A one-dimensional complex A₄B₂ with contact forces

The real line holds four bosons A of mass 9 and charge −1 and two bosons B of mass 1 and charge 2. H = Σpᵢ²/2mᵢ + Σgᵢⱼδ(xᵢ − xⱼ) over 15 pairs (ħ = 1), with the charges' products g(AA) = 1, g(AB) = −2 and g(BB) = 4. Is A₄B₂ stable, and where is the bottom E of its spectrum?

Decimal bounds are rounded outwards (lower ones down, upper ones up). Percentages come from the printed bounds.

A pair of reduced mass μ has the cusp exp(−κ|x|), with κ = −μg: κ(AA) = −1 × 9/2 = −9/2, κ(AB) = 2 × 9/10 = 9/5 and κ(BB) = −4 × 1/2 = −2. So AB is bound at −½ × 9/5 × 2 = −9/5.

Hall–Post: the internal kinetic energy is the sum of the pairs' relative ones with weights (mᵢ + mⱼ)/38, and each weight divides that pair's energy. Dropping the AA and BB repulsion leaves E ≥ −8 × (9/5)/(5/19) = −1368/25 = −54.7200.

Barta: E is at least the least Hψ/ψ of any positive ψ. The product ψ of the 15 cusps cancels every δ, and decays in each gap at the rate a = Σκ of the pairs spanning it. With vᵢ = −∂ᵢ ln ψ/mᵢ, the nine orderings up to reflection have
ordering | a | v | Hψ/ψ = −Σ½mv²
AAAABB | −99/10, −54/5, −27/10, 72/5, 26/5 | 11/10, 1/10, −9/10, −19/10, 46/5, 26/5 | −4061/50
AAABAB | −99/10, −54/5, −27/10, −83/10, 26/5 | 11/10, 1/10, −9/10, 28/5, −3/2, 26/5 | −2423/50
AAABBA | −99/10, −54/5, −27/10, −83/10, −99/10 | 11/10, 1/10, −9/10, 28/5, 8/5, −11/10 | −1577/50
AABAAB | −99/10, −54/5, −64/5, −83/10, 26/5 | 11/10, 1/10, 2, −1/2, −3/2, 26/5 | −1613/50
AABABA | −99/10, −54/5, −64/5, −83/10, −99/10 | 11/10, 1/10, 2, −1/2, 8/5, −11/10 | −767/50
AABBAA | −99/10, −54/5, −64/5, −54/5, −99/10 | 11/10, 1/10, 2, −2, −1/10, −11/10 | −749/50
ABAAAB | −99/10, −83/10, −64/5, −83/10, 26/5 | 11/10, −8/5, 1/2, −1/2, −3/2, 26/5 | −1631/50
ABAABA | −99/10, −83/10, −64/5, −83/10, −99/10 | 11/10, −8/5, 1/2, −1/2, 8/5, −11/10 | −157/10
BAAAAB | 26/5, −83/10, −64/5, −83/10, 26/5 | −26/5, 3/2, 1/2, −1/2, −3/2, 26/5 | −2477/50
The least value, in AAAABB, proves E ≥ −4061/50 = −81.2200. The rate between A₂B and A₂B is −64/5, so ψ is not normalizable and is no trial state.

The v need not be a gradient. Squaring ∂ᵢ + mᵢvᵢ proves E ≥ −max Σ½mv² whenever the separation speeds of two neighbours, before and after their exchange, add up to at least −2g: −2 for AA, 4 for AB and −8 for BB. The optimum rounds to this, with v reversed and negated in mirror images.
ordering | v | Σ½mv²
AAAABB | 0, 0, 0, −0.71, 5.22, 1.22 | 16.63685
AAABAB | 0, −0.14, −1.14, 2.55, 0.62, 3.36 | 16.56225
AAABBA | 0, −0.15, −1.15, 3.66, −0.34, 0.92 | 16.6169
AABAAB | −0.14, −1.14, 0.6, 0.91, −0.09, 3.66 | 16.5771
AABABA | −0.33, −1.33, 0.98, 0.17, 1, 1.25 | 16.5916
AABBAA | −0.17, −1.17, 2, −2, 1.17, 0.17 | 16.5802
ABAAAB | −0.93, −1.23, 1.03, 0.03, −0.4, 3.59 | 16.59065
ABAABA | −1.2, −1.19, 0.5, −0.5, 1.19, 1.2 | 16.6261
BAAAAB | −3.87, 0.43, 0, 0, −0.43, 3.87 | 16.641
In AAAABB, for instance, AA has 2 × 0 = 0, AA has 2 × (−0.71) = −1.42, AB has 5.93 − 1.93 = 4 with AAABAB and BB has 2 × (−4) = −8. Hence E ≥ −16.641.

For an upper bound, let the rate in a gap depend freely on the two groups that it separates: a = 2.6 for A–A₃B₂, 3.8 for B–A₄B, 5 for A₂–A₂B₂, 3.5 for AB–A₃B, 10 for B₂–A₄, 7.6 for A₃–AB₂ and 3.3 for A₂B–A₂B.
ordering | probability, rounded to sum to 1 | v | Σ½mv² | contacts Σga
AAAABB | 0.0212 | −13/45, −4/15, −13/45, −4/15, 6.2, 3.8 | 27.83 | 2.6 + 5 + 7.6 − 20 + 15.2 = 10.4
AAABAB | 0.0607 | −13/45, −4/15, −13/45, 4.1, −1/30, 3.8 | 16.70 | 2.6 + 5 − 15.2 − 7 − 7.6 = −22.2
AAABBA | 0.0887 | −13/45, −4/15, −13/45, 4.1, 0.9, 13/45 | 10.26 | 2.6 + 5 − 15.2 + 14 − 5.2 = 1.2
AABAAB | 0.1398 | −13/45, −4/15, 1.7, −1/45, −1/30, 3.8 | 9.368 | 2.6 − 10 − 6.6 + 3.5 − 7.6 = −18.1
AABABA | 0.2043 | −13/45, −4/15, 1.7, −1/45, 0.9, 13/45 | 2.923 | 2.6 − 10 − 6.6 − 7 − 5.2 = −26.2
AABBAA | 0.0715 | −13/45, −4/15, 1.7, −1.7, 4/15, 13/45 | 4.281 | 2.6 − 10 + 13.2 − 10 + 2.6 = −1.6
ABAAAB | 0.1996 | −13/45, −0.9, 1/45, −1/45, −1/30, 3.8 | 8.010 | −5.2 − 7 + 3.3 + 3.5 − 7.6 = −13
ABAABA | 0.1459 | −13/45, −0.9, 1/45, −1/45, 0.9, 13/45 | 1.566 | −5.2 − 7 + 3.3 − 7 − 5.2 = −21.1
BAAAAB | 0.0683 | −3.8, 1/30, 1/45, −1/45, −1/30, 3.8 | 14.45 | −7.6 + 3.5 + 3.3 + 3.5 − 7.6 = −4.9
The unrounded entries give E ≤ −7.4826, and sums of 3, 8 and 24 such functions, which lack in–out correlation between identical particles, give −7.7774, −8.1676 and −8.4907 (1.1 s).

Against E ≤ −8.4907, relative gaps are 544% for Hall–Post, 857% for Barta and 96% for the unrounded v, whose bound is −16.6055 (30 ms). Dropping the AA repulsion lowers that to −22.367. Dropping the BB repulsion lowers that to −22.719.

The same bound on the fragments gives thresholds of at least −11.4692 for A + A₃B₂, at least −10.8104 for B + A₄B, at least −9.7132 for AB + A₃B, at least −9.6180 for A₂B + A₂B, at least −6.7201 for A₂ + A₂B₂, at least −2.5792 for A₃ + AB₂ and 0 for B₂ + A₄. The upper bound is not below the value for A + A₃B₂, so stability is left open.